Moment hierarchy for the spin-1/2 XY model in a field on an eight-coordinated cubic net, J = (−1, 1), h = 4

Spins 1/2 with Pauli matrices X, Y, Z sit on an infinite eight-coordinated cubic net. Its 3D cell has six sites (A1 to A6), and A4(0,−1,0) is A4 shifted by (0,−1,0) cells. Each cell's 24 bonds form two symmetry classes:
class 1, J₁ = −1: A1–A2, A1–A3, A1–A4(0,−1,0), A1–A5(−1,−1,0), A2–A3, A2–A4(0,−1,−1), A2–A6(0,−1,−1), A3–A5(0,−1,0), A3–A6(1,0,0), A4–A5(−1,0,0), A4–A6, A5–A6(1,1,0) (making a connected net)
class 2, J₂ = 1: A1–A2(−1,−1,0), A1–A3(−1,0,−1), A1–A4(−1,−1,−1), A1–A5, A2–A3(0,−1,−1), A2–A4, A2–A6(1,0,−1), A3–A5(0,0,1), A3–A6(0,0,−1), A4–A5(−1,−1,−1), A4–A6(−1,0,−1), A5–A6 (making a connected net)
H = Σ J (XᵢXⱼ + YᵢYⱼ) − h Σ Zᵢ counts each bond once, with h = 4. Bound the ground-state energy per site, e.

Bounds and proved ranges are rounded outwards (lower ends down, upper ends up), and a tiny safety margin can shift even round values. Gaps and percentages come from the printed numbers.

Let t₁, t₂ be the means of ⟨XX + YY⟩ over each class and m that of ⟨Z⟩ over the sites. Then e = −2t₁ + 2t₂ − 4m. Averaged over spin rotations about z, a bond has ⟨XX⟩ = ⟨YY⟩ = t/2. Squares give a first bound. Products are symmetrized, so that anticommuting strings cancel, and a string outside H is bounded by ±1.
Call A1 site 0 and A2, A3, A4(0,−1,0), A5(−1,−1,0), A5, A2(−1,−1,0), A3(−1,0,−1), A4(−1,−1,−1) sites 1 to 8, with T₁ = X₀X₁+X₀X₂+X₀X₃+X₀X₄+Y₀Y₁+Y₀Y₂+Y₀Y₃+Y₀Y₄, T₂ = X₀X₅+X₀X₆+X₀X₇+X₀X₈+Y₀Y₅+Y₀Y₆+Y₀Y₇+Y₀Y₈ and T₃ = Z₀. For V = −1.81 + 0.13 T₁ − 0.12 T₂ + T₃,
  0 ≤ V² = 3.2761 − 0.4706 T₁ + 0.4344 T₂ − 3.62 T₃ + 0.0169 T₁² − 0.0312 T₁T₂ + 0.26 T₁T₃ + 0.0144 T₂² − 0.24 T₂T₃ + T₃².
On average T₁ = 4t₁, T₂ = 4t₂, T₃ = m, T₁² ≤ 32 + 4t₁, T₁T₂ ≥ −32, T₁T₃ = 0, T₂² ≤ 40, T₂T₃ = 0 and T₃² = 1, so −1.8148 t₁ + 1.7376 t₂ − 3.62 m ≥ −6.3913.
Multiplying by 1.102 gives e ≥ −7.04322 + R, with the remainder R = −0.0001 t₁ + 0.08517 t₂ − 0.01076 m (rounded away from zero). Since t₁ ≤ 2, t₂ ≥ −2 and m ≤ 1, R ≥ −0.1813. So e ≥ −7.2246.

Any state bounds e from above. These repeat a unit along the given cell vectors, perhaps with commuting or disjoint gates on top, so that interval arithmetic can evaluate them on the infinite lattice.
optimized unit | repeated by | e ≤
24 unentangled spins | (1,1,2) (1,−1,0) (0,1,−1) | −4.1885
24 spins with 96 commuting gates exp(−iθSᶻSᶻ), one a bond, in local axes | (1,1,2) (1,−1,0) (0,1,−1) | −4.2123
one 16-site and one 8-site cluster | (1,1,2) (1,−1,0) (0,1,−1) | −4.2000
one 16-site and one 8-site cluster joined by six 4-site gates | (1,1,2) (1,−1,0) (0,1,−1) | −4.2057

The matrix ⟨P†Q⟩ over any list of operators is positive semidefinite in every state. A ground state averaged over symmetries keeps its energy, so entries can be equated under translations and 12 point operations, and many vanish or coincide by spin symmetries and time reversal. Optimizing over the remaining entries, or moments, is a semidefinite program, whose dual certificate is verified in interval arithmetic. The list is centred on A1, with 1 included, and reach is the sum of an operator's sites' distances from the centre, in bonds. For example, with A1, A2, A5, A3 as sites 0 to 3, the matrix's real part includes
P \ Q | X₀ | X₁ | X₂ | iZ₀Y₂ | iZ₀Y₃
X₀ | 1 | (1/2)t₁ | (1/2)t₂ | (1/2)t₂ | (1/2)t₁
X₁ | (1/2)t₁ | 1 | ⟨X₁X₂⟩ | 0 | 0
X₂ | (1/2)t₂ | ⟨X₁X₂⟩ | 1 | −⟨Z₀Z₂⟩ | 0
iZ₀Y₂ | (1/2)t₂ | 0 | −⟨Z₀Z₂⟩ | 1 | ⟨Y₂Y₃⟩
iZ₀Y₃ | (1/2)t₁ | 0 | 0 | ⟨Y₂Y₃⟩ | 1

rung | operators added (how many) | moments | e ≥ | relative gap to −4.2123 | uncertified t₁, t₂, m | seconds
1 | X, Y, Z to reach 1 (27); H's own bond strings to reach 1 (16) | 60 | −5.8673 | 39% | 1.12, −1.14, 0.33 | <0.1
2 | X, Y, Z to reach 2 (159); H's own bond strings to reach 2 (20) | 440 | −4.8303 | 15% | 0.74, −0.75, 0.46 | 0.2
3 | other Pauli strings on bonds to reach 2 (70) | 988 | −4.5129 | 7.1% | 0.53, −0.50, 0.61 | 0.9
4 | X, Y, Z to reach 3 (549) | 2956 | −4.4849 | 6.5% | 0.51, −0.48, 0.63 | 22

Starting from rung 3's −4.5129, each group of operators is either dropped or extended by one shell, and the extensions' gains were used to choose rung 4:
operators | e ≥ if dropped | next reach (how many) | moments | e ≥ if extended
X, Y, Z | −5.4355 | 3 (549) | 2956 | −4.4849
H's own bond strings | −4.5129 | 3 (124) | 2429 | −4.5073
other Pauli strings on bonds | −4.8303 | not run | – | –
Dropping X, Y, Z costs most, 0.9226 or 307% of that rung's gap. Of the extensions that were run, that of X, Y, Z gains most, 0.028 or 9.3% of that rung's gap.

Rung 4 raises the −7.2246 worked out above to −4.4849, with a separate certificate that isn't printed. So −4.4849 ≤ e ≤ −4.2123, which is 0.0238 to 0.2964 below the unentangled state's −4.1885. Minimizing and maximizing a mean under rung 3 and e ≤ −4.2123 bounds it too.
symmetry-averaged mean | rung 4, uncertified | best trial state | proved range
t₁ | 0.506 | 0.339 | 0.189 to 0.828
t₂ | −0.480 | −0.337 | −0.769 to −0.178
m | 0.628 | 0.715 | 0.302 to 0.867
XX on A1–A4 (2 steps) | −0.045 | not run | −0.147 to 0.067
XX on A1–A6 (2 steps) | 0.062 | not run | −0.128 to 0.321
XX on A1–A1(1,0,0) (3 steps) | 0.032 | not run | −0.164 to 0.240
XX on A1–A1(0,1,0) (3 steps) | −0.040 | not run | not run

At other values of h, rung 3 and a state with commuting gates, its repeating unit and angles chosen afresh for each row, give these bounds, beside the rung's uncertified means:
h | e ≥ | e ≤ | relative gap | t₁ | t₂ | m | XX on A1–A4
1 | −3.4024 | −2.8782 | 18% | 0.85 | −0.79 | 0.13 | −0.07
2 | −3.6078 | −3.1448 | 15% | 0.78 | −0.73 | 0.29 | −0.07
3 | −3.9785 | −3.5888 | 11% | 0.67 | −0.63 | 0.45 | −0.06
5 | −5.1812 | −4.9999 | 3.6% | 0.44 | −0.42 | 0.69 | −0.04
6 | −6.0001 | −5.9999 | 0.0033% | 0.00 | 0.00 | 1.00 | 0.00
8 | −8.0001 | −7.9999 | 0.0025% | 0.00 | 0.00 | 1.00 | 0.00